Error bounds on the electron repulsion of the nitronium ion

The nitronium ion, NO₂⁺, is linear, in the order O–N–O along z. It has O–N = 1.12 Å. Ĥ is the Coulomb Hamiltonian of 12 electrons (10 more are frozen) in 10 orbitals: 4σg² 1πu⁴ 3σu² 1πg⁴ of Hartree–Fock (RHF) in cc-pVDZ, and the 4 virtual combinations closest to the STO-3G space. Its rounded integrals define a finite-basis problem, not the continuum one. Energies are in mEh, with totals counted from E(RHF) = −203.699 Eh. The Fock levels are 4σg −1273 (88% on O), 1πu −1198 (51% on N), 3σu −1180 (90% on O), 1πg −925 (100% on O), 2πu −211 (51% on O), 5σg 78 (54% on O) and 4σu 822 (53% on O). Percentages are uncertified weights of orbitals on sets of like atoms and, below, of vectors in excitations i → a of the RHF determinant (only the largest are listed).

ψ is the lowest of 1844 ¹Ag states (in D₂h), and A is the electron repulsion, Σ1/r_ij over pairs of the 12 active electrons (in Eh). Operators are projected on these states. Enclose ⟨A⟩ in ψ from the means E, a and standard deviations σ, Δ of Ĥ, A in trial states φ: configuration interaction truncated by excitation rank. A sharp floor under the second level may be used. Bounds are rounded outwards. Widths are taken from the printed bounds; other table entries, intermediate steps and diagnostics use unrounded values.

As an exception, ratios quoted in the text come from the printed numbers. Bounds on sin θ are rounded up, and the worst-case cos θ down.

On the ¹Ag states, verified factorizations give A₋ = 29.1 ≤ A ≤ A₊ = 39.3. The determinant's Δ² = 0.638² is 27% 1πg² → 2πu², 19% 1πu² → 2πu² and 12% 3σu 1πg → 2πu 5σg, and its σ² = 593² is 31% 1πg² → 2πu², 22% 1πu² → 2πu² and 14% 3σu 1πg → 2πu 5σg. The second ¹Ag level (71% 1πu → 2πu), rounded down, is β = 302. A verified Cholesky factorization of Ĥ − β plus a rank-one term proves that only ψ lies below it (this step needs the whole matrix, and is not timed below).

Write ψ = φ cos θ + χ sin θ, with χ ⊥ φ. Any admixture of levels above β adds to the spread of φ's energy, so (Temple, Eckart) tan θ ≤ σ/(β − E), which for CISD is 274.0/(302 + 165.3): at worst, sin θ = 0.5059 and cos θ = 0.8625. If B ⪰ 0 has mean b in φ, Cauchy–Schwarz gives ⟨B⟩ ≥ ⟨ψ|B|φ⟩²/b ≥ (b cos θ − Δ sin θ)²/b for a positive bracket (Weinhold). Here a = 29.37 and Δ = 0.3978. For B = A − 29.1 the bracket is 0.27×0.8625 − 0.3978×0.5059 = 0.03, which adds next to nothing to A₋. For B = 39.3 − A the bracket is 9.93×0.8625 − 0.3978×0.5059 = 8.36, so ⟨A⟩ ≤ 39.3 − 8.36²/9.93 ≈ 32.3.

The same steps for each trial state, with the milliseconds taken to find it, give:
φ | dimension | ms | E | σ | a | Δ | sin θ ≤ | lower | upper
RHF | 1 | <0.1 | 0.0 | 593 | 29.57 | 0.638 | 0.892 | A₋ | 37.8
CISD | 55 | 0.4 | −165.3 | 274 | 29.37 | 0.398 | 0.506 | A₋ | 32.3
CISDT | 243 | 3 | −182.2 | 166 | 29.34 | 0.336 | 0.326 | A₋ | 30.6
CISDTQ | 745 | 38 | −189.7 | 76.6 | 29.32 | 0.309 | 0.155 | 29.23 | 29.66
CISDTQ5 | 1317 | 210 | −191.0 | 23.0 | 29.321 | 0.302 | 0.0466 | 29.293 | 29.371
CISDTQ56 | 1715 | 460 | −191.1 | 5.24 | 29.321 | 0.301 | 0.0107 | 29.314 | 29.329

The RHF value, 29.5737, is first excluded by CISDTQ5, and CISDTQ56 proves that correlation in this space lowers ⟨A⟩ by 0.244 to 0.260 Eh. The width at CISDTQ56 is 5.9% of 0.253, the distance from RHF's 29.574 to the uncertified true 29.321.

Diagonalization (uncertified) gives E₀ = −191.12 and ⟨A⟩ = 29.3207, and locates the slack. For some of the trial states, the table compares the bound on sin θ that an exact E₀ would allow with the true value, and then shows what the error χ is made of and how much it changes ⟨A⟩:
φ | E − E₀ | Eckart's √((E − E₀)/(β − E₀)) | true sin θ | χ | unsigned cosine of χ and (A − a)φ | linear term, sin 2θ ⟨χ, Aφ⟩ | ⟨A⟩ − a
CISD | 26 | 0.23 | 0.11 | 58% triples | 0.70 | −0.062 | −0.046
CISDT | 9.0 | 0.14 | 0.059 | 80% quadruples | 0.52 | −0.021 | −0.015
CISDTQ | 1.4 | 0.055 | 0.021 | 83% 5-fold excitations | 0.33 | −0.0042 | −0.0033
CISDTQ5 | 0.11 | 0.015 | 0.0048 | 94% 6-fold excitations | 0.12 | −0.00036 | −0.00029
CISDTQ56 | 0.0040 | 0.0029 | 0.00079 | 92% 7-fold excitations | 0.031 | −1.5×10⁻⁵ | −1.2×10⁻⁵

At CISDT, the bound on sin θ is 5.5 times the truth: it allows for an error only 493 above E₀, while the root-mean-square excitation is 2830.

With CISDTQ56's sin θ ≤ 0.0107, other observables are bounded too:
observable | range | RHF | a | Δ | lower | upper
quadrupole moment Θ_zz, ½Σq(3z² − r²) over all charges q, about the centre of nuclear charge (in ea₀²) | [−14.9, 27.5] | 0.74 | 1.40 | 5.25 | 1.29 | 1.52
electric field gradient at O, Σq(3z² − r²)/r⁵ over all other charges q, about that nucleus, averaged over the 2 such atoms (in a.u.) | [−11.8, 8.3] | 1.45 | 1.29 | 2.86 | 1.22 | 1.36

Varying O–N, with new orbitals, CISDTQ56 gives:
O–N | β − E | σ | sin θ ≤ | range | a | Δ | lower | upper
1.00 Å | 682 | 2.15 | 0.00315 | [30.6, 41] | 30.7905 | 0.319 | 30.7884 | 30.7926
1.12 Å | 493 | 5.24 | 0.0107 | [29.1, 39.3] | 29.321 | 0.301 | 29.314 | 29.329
1.30 Å | 311 | 14.0 | 0.0449 | [27.42, 37.12] | 27.583 | 0.293 | 27.557 | 27.629
1.50 Å | 195 | 24.1 | 0.123 | [25.85, 35.11] | 26.03 | 0.288 | 25.96 | 26.24
1.80 Å | 39 | 30.2 | 0.612 | [24.01, 32.81] | 24.22 | 0.256 | A₋ | 27.68

So ⟨A⟩ falls at each step up to 1.50 Å.